Weighted clusters for a compass–Γ-type model on a four-coordinated tetragonal net, K = (−1, −1), Γ = 1

Spins 1/2 with Pauli matrices σ = (X, Y, Z) sit on an infinite four-coordinated tetragonal net. Its 3D cell has four sites (A1 to A4), and A2(1,0,1) is A2 shifted by (1,0,1) cells. Each cell's eight bonds form two symmetry classes:
class 1, K₁ = −1: x-bonds A1–A2(1,0,1), A1–A4(0,0,−1), A2–A3, A3–A4(−1,0,1) (making chains)
class 2, K₂ = −1: y-bonds A1–A2, A1–A4(0,−1,0), A2–A3(0,−1,−1), A3–A4 (making chains)
H = Σ K σᵞᵢσᵞⱼ + Γ Σ (σᵅᵢσᵝⱼ + σᵝᵢσᵅⱼ) counts each bond once, with Γ = 1. Here γ is the bond's own axis, and α and β are the other two. Bound the ground-state energy per site, e.

Bounds are rounded outwards (lower ones down, upper ones up), and a tiny safety margin can shift even round values. Gaps and percentages come from the printed numbers.

Let k₁, k₂ be the means of ⟨σᵞσᵞ⟩ over each class and g₁, g₂ those of ⟨σᵅσᵝ + σᵝσᵅ⟩ over each class. Then e = −k₁ − k₂ + g₁ + g₂. One bond is diagonal in Bell states, with levels 1, 1, −3, 1. Term by term, e ≥ −2 × 3 = −6.0000.

Any state bounds e from above. These repeat a unit along the given cell vectors, perhaps with commuting or disjoint gates on top, so that interval arithmetic can evaluate them on the infinite lattice.
optimized unit | repeated by | e ≤
four unentangled spins | (1,0,0) (0,1,0) (0,0,1) | −2 + 10⁻⁶
four spins with 8 commuting gates exp(−iθSᶻSᶻ), one a bond, in local axes | (1,0,0) (0,1,0) (0,0,1) | −2.4345
one 16-site cluster | (1,0,0) (0,1,2) (0,1,−2) | −2.3581
one 16-site cluster joined by four 4-site gates | (1,1,−2) (1,0,1) (0,1,1) | −2.5495

For Anderson's cluster bound, spread one cell's total couplings, −4 for k₁, −4 for k₂, 4 for g₁ and 4 for g₂, over the matching terms in a cluster, to make an operator W. Averaged over its symmetry copies, ⟨W⟩ = 4e in the ground state, so e ≥ λ/4 for its lowest eigenvalue λ. The weights can be tuned, and other terms added with weights that cancel over equivalent places, since neither changes that average. These are four of 28 clusters tried with tuned weights, each the best trade-off of bound and simplicity in its size range, except III, picked as a weaker contrast:
I, A1 with its four neighbours: A1, A2, A4(0,−1,0), A4(0,0,−1), A2(1,0,1)
II, A1 with its four neighbours and two further sites: A1, A2, A4(0,−1,0), A4(0,0,−1), A2(1,0,1), A3(1,0,1), A3(1,0,−2)
III, a class-1 bond with four of its six neighbours and two further sites: A1, A2(1,0,1), A4(0,−1,0), A3(1,−1,0), A2, A1(1,0,1), A4(0,−1,1), A3(1,−1,−1)
IV, A1 with its four neighbours and six further sites: A1, A2, A4(0,−1,0), A4(0,0,−1), A2(1,0,1), A3(0,0,−1), A3(1,−1,0), A3(0,−1,0), A3(0,−1,−1), A3, A3(1,−1,−1)

The table has certified lower bounds on e, with the number of free weights in brackets. The gap is from a row's best bound to the best trial state's energy, relative to that energy's magnitude, 2.5495.
cluster | sites | bonds by class | equal weights | tuned weights | added pair terms | added four-site terms | gap | seconds
I | 5 | 2+2 | −3.0001 | none free | −3.0001 (6) | none free | 18% | <0.1
II | 7 | 4+2 | −3.6385 | −3.0001 (2) | −3.0001 (28) | not run | 18% | 0.3
III | 8 | 3+4 | −3.8885 | −3.4485 (4) | −3.3989 (44) | not run | 33% | 11
IV | 11 | 4+6 | −3.4180 | −2.9635 (6) | not run | not run | 16% | 8
On IV, tuned weights close 52% of the gap from −3.4180. The 7 sites of II beat the 8 of III by 0.3988.

Number the sites of IV from 1 to 11. Each row's terms share its weight evenly.
for | terms | equal weight | mean in a ground state of that W | tuned weight
k₁ | 1–4, 1–5 | −2 | 0.543 | −3.6
k₁ | 2–10, 3–11 | −2 | 0.760 | −0.4
k₂ | 1–2, 1–3 | −4/3 | 0.251 | −3.4
k₂ | 2–9, 3–8 | −4/3 | 0.475 | −0.3
k₂ | 4–6, 5–7 | −4/3 | 0.710 | −0.3
g₁ | 1–4, 1–5 | 2 | −1.035 | 3.6
g₁ | 2–10, 3–11 | 2 | −1.607 | 0.4
g₂ | 1–2, 1–3 | 4/3 | −0.482 | 3.4
g₂ | 2–9, 3–8 | 4/3 | −0.932 | 0.3
g₂ | 4–6, 5–7 | 4/3 | −1.485 | 0.3
Equal weights let g₂ be −1.485 on 4–6 but −0.482 on the equivalent 1–2. Tuning gives these two terms the weights 0.15 and 1.7, and both means become −0.937 in a mixture of the tuned W's lowest states. With these rounded weights, interval Cholesky factorization proves W ≥ −11.8565, so e ≥ −2.9642. The table's −2.9635 comes from a separate certificate, with the weights tuned to seven decimals.

The best lower bound is the table's entry for IV with tuned weights, whose certificate isn't printed. So −2.9635 ≤ e ≤ −2.5495, which is 0.5495 to 0.9635 below the unentangled state's −2. Diagonalizing 16 sites with periods (1,1,0) (1,−1,0) (0,0,2) gives an uncertified −2.6654.
uncertified mean | optimum of cluster IV | best trial state | difference × coefficient in e
k₁ | 0.5190 | 0.4320 | 0.0870
k₂ | 0.4688 | 0.4179 | 0.0509
g₁ | −1.0384 | −0.8639 | 0.1745
g₂ | −0.9372 | −0.8358 | 0.1014
The last column adds up to 0.4138, which differs from cluster IV's gap of 0.4140 owing to rounding.

Reusing cluster I, without added terms, at other values of Γ gives these bounds, beside its uncertified means:
Γ | e ≥ | k₁ | k₂ | g₁ | g₂
0.25 | −1.6902 | 0.65 | 0.65 | −0.80 | −0.80
0.5 | −2.1115 | 0.62 | 0.62 | −0.87 | −0.87
0.75 | −2.5522 | 0.61 | 0.61 | −0.89 | −0.89
1.25 | −3.5562 | 0.38 | 0.38 | −1.12 | −1.12
1.5 | −4.1206 | 0.36 | 0.36 | −1.13 | −1.13
2 | −5.2620 | 0.34 | 0.34 | −1.15 | −1.15
Used as a trial state at another Γ, the original ground state has energy e + (g₁ + g₂)(Γ − 1), which can't be below that row's bound. Since e ≤ −2.5495, Γ = 2 gives g₁ + g₂ ≥ (−5.2620 + 2.5495)/1 ≥ −2.713 and Γ = 0.25 gives g₁ + g₂ ≤ (−1.6902 + 2.5495)/(−0.75) ≤ −1.145.